Moment hierarchy for the mixed-spin (1/2, 1) Heisenberg model on a planar tiling (3.5.3.5; 3.5.4.5; 4.5.4.5), J = (0.2, 0.2, 1)

Spins 1/2 (A and B sites) and 1 (C sites) sit on an infinite planar tiling with the polygons (3.5.3.5; 3.5.4.5; 4.5.4.5) around its vertices. Its 2D cell has five sites (A1, A2, B1, B2, C), and B2(1,0) is B2 shifted by (1,0) cells. Each cell's ten bonds form three symmetry classes:
class 1, J₁ = 0.2: A1–B1, A1–B2(1,0), A2–B1, A2–B2 (making chains)
class 2, J₂ = 0.2: B1–B2, B1–B2(1,0) (making chains)
class 3, J₃ = 1: A1–C(0,−1), A1–C(1,−1), A2–C, A2–C(−1,0) (making one-dimensional strands)
H = Σ J Sᵢ·Sⱼ counts each bond once, with ħ = 1. Bound the ground-state energy per site, e.

Bounds and proved ranges are rounded outwards (lower ends down, upper ends up). Gaps and percentages come from the printed numbers.

Let c₁, c₂, c₃ be the means of ⟨S·S⟩ over each class. Then e = 0.16 c₁ + 0.08 c₂ + 0.8 c₃. Adding angular momenta shows 2c₃ ≥ −3/2 on a two-arm star (A1, C(0,−1), C(1,−1)) and 2c₁ + c₂ ≥ −3/4 on a triangle (A2, B1, B2). Multiplying by 0.4 and 0.08 and summing gives e ≥ −0.6600.

Any state bounds e from above. These repeat a unit along the given cell vectors, perhaps with commuting or disjoint gates on top, so that interval arithmetic can evaluate them on the infinite lattice.
optimized unit | repeated by | e ≤
five unentangled spins | (1,0) (0,1) | −0.43 + 10⁻⁶
five spins with 10 commuting gates exp(−iθSᶻSᶻ), one a bond, in local axes | (1,0) (0,1) | −0.5483
one 12-site and one 8-site cluster | (3,1) (1,−1) | −0.5653
one 12-site and one 8-site cluster joined by three 4-site gates | (3,−1) (1,1) | −0.5874

The matrix ⟨P†Q⟩ over any list of operators is positive semidefinite in every state. A ground state averaged over symmetries keeps its energy, so entries can be equated under translations and 4 point operations, and many vanish or coincide by spin symmetries and time reversal. Optimizing over the remaining entries, or moments, is a semidefinite program, whose dual certificate is verified in interval arithmetic. Lists are centred on A1, B1 and C, with 1 included, and reach is the sum of an operator's sites' distances from the centre, in bonds. For example, with A1, B1, C(0,−1) as sites 0 to 2, the matrix's real part, summed over components, includes
P \ Q | S₀ | S₁ | S₂ | iS₀×S₁ | iS₀×S₂
S₀ | 3/4 | c₁ | c₃ | −c₁ | −c₃
S₁ | c₁ | 3/4 | ⟨S₁·S₂⟩ | c₁ | 0
S₂ | c₃ | ⟨S₁·S₂⟩ | 2 | 0 | c₃
iS₀×S₁ | −c₁ | c₁ | 0 | 3/8 − (1/2)c₁ | (1/2)⟨S₁·S₂⟩
iS₀×S₂ | −c₃ | 0 | c₃ | (1/2)⟨S₁·S₂⟩ | 1 − (1/2)c₃

rung | operators added (how many at each centre) | moments | e ≥ | relative gap to −0.5874 | uncertified c₁, c₂, c₃ | seconds
1 | Sᵢ to reach 1 (5+5+5) | 12 | −1.0698 | 82% | −0.37, −0.38, −1.22 | <0.1
2 | Sᵢ to reach 3 (27+25+29) | 77 | −1.0698 | 82% | −0.38, −0.38, −1.22 | <0.1
3 | Sᵢ·Sⱼ on bonds to reach 4 (19+18+22) | 157 | −0.7345 | 25% | −0.13, −0.48, −0.84 | <0.1
4 | Sᵢ×Sⱼ on bonds to reach 6 (42+38+46) | 542 | −0.6222 | 5.9% | −0.05, −0.43, −0.72 | 0.4
5 | rank-2 SᵢSⱼ on bonds to reach 4 (19+18+22) | 542 | −0.6222 | 5.9% | −0.05, −0.43, −0.72 | 0.4
6 | products of spins two steps apart to reach 2 (42+36+48) | 1278 | −0.6175 | 5.1% | −0.04, −0.45, −0.72 | 1
7 | three-spin products to reach 2 (24+24+24) | 1390 | −0.6149 | 4.7% | −0.04, −0.45, −0.72 | 2
8 | Sᵢ to reach 5 (66+67+65); Sᵢ×Sⱼ on bonds to reach 8 (74+74+70); three-spin products to reach 4 (84+88+80) | 4358 | −0.6099 | 3.8% | −0.04, −0.44, −0.71 | 29
Rank 2 is the symmetric traceless part of the tensor product, and pairs two steps apart get all three products. Three-spin products live on connected triples, as Sᵢ(Sⱼ·Sₖ) and Sᵢ·(Sⱼ×Sₖ). The levels of a two-arm star require 2c₃ ≥ −1.5, but rungs 1, 2 and 3 have −2.44, −2.44 and −1.68. Rung 4 has −1.44.

Starting from rung 7's −0.6149, each group of operators is either dropped or extended by one shell, and the extensions' gains were used to choose rung 8:
operators | e ≥ if dropped | next reach (how many) | moments | e ≥ if extended
Sᵢ | −0.6280 | 4 (45+45+43) | 1795 | −0.6145
Sᵢ·Sⱼ on bonds | −0.6154 | 5 (37+34+38) | 1601 | −0.6149
Sᵢ×Sⱼ on bonds | −0.6274 | 7 (66+62+70) | 1962 | −0.6131
rank-2 SᵢSⱼ on bonds | −0.6149 | 5 (37+34+38) | 1601 | −0.6149
products of spins two steps apart | −0.6174 | 3 (66+72+60) | 1698 | −0.6148
three-spin products | −0.6175 | 3 (64+56+72) | 1732 | −0.6131
Dropping Sᵢ costs most, 0.0131 or 48% of that rung's gap. Adding Sᵢ·Sⱼ on bonds gained 0.3353 at first, but only 0.0005 of that is lost by dropping them now.

Rung 8 raises the −0.6600 worked out above to −0.6099, with a separate certificate that isn't printed. So −0.6099 ≤ e ≤ −0.5874, which is 0.1574 to 0.1799 below the unentangled state's −0.43. Diagonalizing 15 sites with periods (2,−1) (1,1) gives an uncertified −0.6124, which the lower bound rules out for the infinite lattice. Minimizing and maximizing a mean under rung 7 and e ≤ −0.5874 bounds it too.
symmetry-averaged mean | rung 8, uncertified | best trial state | proved range
c₁ | −0.040 | −0.021 | −0.204 to 0.073
c₂ | −0.439 | −0.414 | −0.462 to 0.064
c₃ | −0.711 | −0.689 | −0.719 to −0.669
S·S on A1–B2 (2 steps) | −0.009 | not run | −0.206 to 0.147
S·S on A1–A2(1,−1) (2 steps) | 0.249 | not run | ≥ 0.176
S·S on A1–B1(−1,0) (3 steps) | −0.040 | not run | −0.283 to 0.209
S·S on A1–C (3 steps) | −0.128 | not run | not run
S·S on A1–A2(−1,0) (4 steps) | 0.061 | not run | not run

At other values of J₁, rung 7 and a state with commuting gates, its repeating unit and angles chosen afresh for each row, give these bounds, beside the rung's uncertified means:
J₁ | e ≥ | e ≤ | relative gap | c₁ | c₂ | c₃ | S·S on A1–B2
−0.4 | −0.6222 | −0.5629 | 11% | 0.07 | −0.38 | −0.71 | 0.03
−0.2 | −0.6144 | −0.5476 | 12% | 0.03 | −0.45 | −0.72 | 0.001
0 | −0.6121 | −0.5439 | 13% | 0.00 | −0.46 | −0.72 | 0.00
0.4 | −0.6260 | −0.5732 | 9.2% | −0.10 | −0.35 | −0.71 | −0.04
0.6 | −0.6554 | −0.6212 | 5.5% | −0.28 | 0.21 | −0.67 | −0.19
1 | −0.7569 | −0.7257 | 4.3% | −0.34 | 0.23 | −0.63 | −0.19